A four-state model of the kinetic energy of HSiN, bounded by hand

HSiN is linear, in the order H–Si–N along z. It has Si–H = 1.49 Å and Si–N = 1.57 Å. Take the Coulomb Hamiltonian Ĥ of 8 electrons (14 more are frozen) in 8 orbitals: 6σ² 7σ² 2π⁴ of Hartree–Fock (RHF) in cc-pVDZ, and the 4 virtual combinations closest to the STO-3G space. A is the kinetic energy, ½Σp² over the 8 active electrons (in Eh).

Keep only the RHF determinant Φ and the normalized parts 2π² → 3π² of ĤΦ, 2π → 3π of AΦ and 7σ 2π → 8σ 3π of ĤΦ. In that order, rounding defines a finite model. With rows separated by semicolons, the energy above Φ's, in 0.01 Eh, is
H = [0, 26, 0, 19; 26, 98, −11, 21; 0, −11, 58, −4; 19, 21, −4, 106],
and A = 10.973 + 0.1B, with
B = [0, 0, 6, 0; 0, 19, 7, 0; 6, 7, 9, 3; 0, 0, 3, 12].
Enclose ⟨B⟩ in the lowest eigenvector ψ of H, whose eigenvalue is E₀. Bounds are rounded outwards.

The bounds on s² and 2sΔ, and the second proof's energy U, are rounded up before they are used. Widths and the percentage come from the printed numbers.

Without its first row and column, H has Gershgorin discs that start at 98 − 11 − 21 = 66, 58 − 11 − 4 = 43 and 106 − 21 − 4 = 81. By interlacing, its second eigenvalue is at least β = 43. The discs of B give −7 ≤ B ≤ 26. A trial vector with mean energy U and variance σ² is within an angle of ψ whose sine s obeys s² ≤ σ²/(σ² + (β − U)²). If B has mean b and variance Δ² in it, splitting ψ along and across it gives b − 2sΔ − s²(b + 7) ≤ ⟨B⟩ ≤ b + 2sΔ + s²(26 − b).

Φ itself has U = b = 0, σ² = 26² + 19² = 1037 and Δ² = 6² = 36. So s² ≤ 1037/(1037 + 43²) ≈ 0.360, 2sΔ ≤ 7.21, and ⟨B⟩ lies in [−10, 17].

First-order perturbation theory gives (1, −26/98, 0/58, −19/106), and 20 times that rounds to v = (20, −5, 0, −4). Then v·v = 441, Hv = (−206, −54, 71, −149) and Bv = (0, −95, 73, −48), so U = −3254/441 ≈ −7.3787, σ² = 72594/441 − U² ≈ 110.17, b = 667/441 ≈ 1.512 and Δ² = 16658/441 − b² ≈ 35.49. So s² ≤ 110.17/(110.17 + 50.379²) ≈ 0.0417, 2sΔ ≤ 2.44, and ⟨B⟩ lies in [−1.3, 5.0].

Correcting each entry but the first by its residual over H_ii − U gives (20, −5 + 90.9/105.4, −71/65.4, −4 + 178.5/113.4), and 5 times that rounds to v = (100, −21, −5, −12). Then v·v = 10610, Hv = (−774, 345, −11, 207) and Bv = (−30, −434, 372, −159), so U = −87074/10610 ≈ −8.20679, σ² = 761071/10610 − U² ≈ 4.3801, b = 6162/10610 ≈ 0.581 and Δ² = 352921/10610 − b² ≈ 32.93. So s² ≤ 4.3801/(4.3801 + 51.207²) ≈ 0.00167, 2sΔ ≤ 0.469, and ⟨B⟩ lies in [0.09, 1.10].

A second proof needs no gap. If H + λB − L is positive, its mean in ψ gives λ⟨B⟩ ≥ L − E₀ ≥ L − U, with U = −8.206 from the last v. Each L is just under the lowest eigenvalue of H + λB, found numerically, at the best of 12 round λ of each sign. For λ = 0.5 and L = −7.944 that matrix is [7.944, 26, 3, 19; 26, 115.444, −7.5, 21; 3, −7.5, 70.444, −2.5; 19, 21, −2.5, 119.944]. Eliminating from the last row up, exactly but shown rounded, leaves [4.9343, 22.6734, 3.396; 22.6734, 111.7673, −7.0623; 3.396, −7.0623, 70.3919], then [4.7704, 23.0142; 23.0142, 111.0587], and finally 4.7704 − 23.0142²/111.0587 ≈ 0.001. All pivots are positive, so ⟨B⟩ ≥ (−7.944 + 8.206)/0.5 = 0.524.

For λ = −0.5 and L = −8.698 that matrix is [8.698, 26, −3, 19; 26, 97.198, −14.5, 21; −3, −14.5, 62.198, −5.5; 19, 21, −5.5, 108.698]. Eliminating from the last row up, exactly but shown rounded, leaves [5.3769, 22.3293, −2.0386; 22.3293, 93.1409, −13.4374; −2.0386, −13.4374, 61.9197], then [5.3098, 21.8869; 21.8869, 90.2248], and finally 5.3098 − 21.8869²/90.2248 ≈ 0.0004. All pivots are positive, so ⟨B⟩ ≤ (−8.698 + 8.206)/(−0.5) = 0.984.

The second proof's interval is 2.2 times narrower than the first proof's best. Together they put ⟨B⟩ in [0.524, 0.984], and this model's ⟨A⟩ in [11.0254, 11.0714] Eh. Diagonalization (uncertified) gives E₀ = −8.239, a second eigenvalue of 55.7 against β = 43, and ⟨B⟩ = 0.752, of whose size the width is 61%. With all ¹A₁ states of these orbitals, ⟨A⟩ would be 11.20; the bounds cover neither the truncation nor the rounding.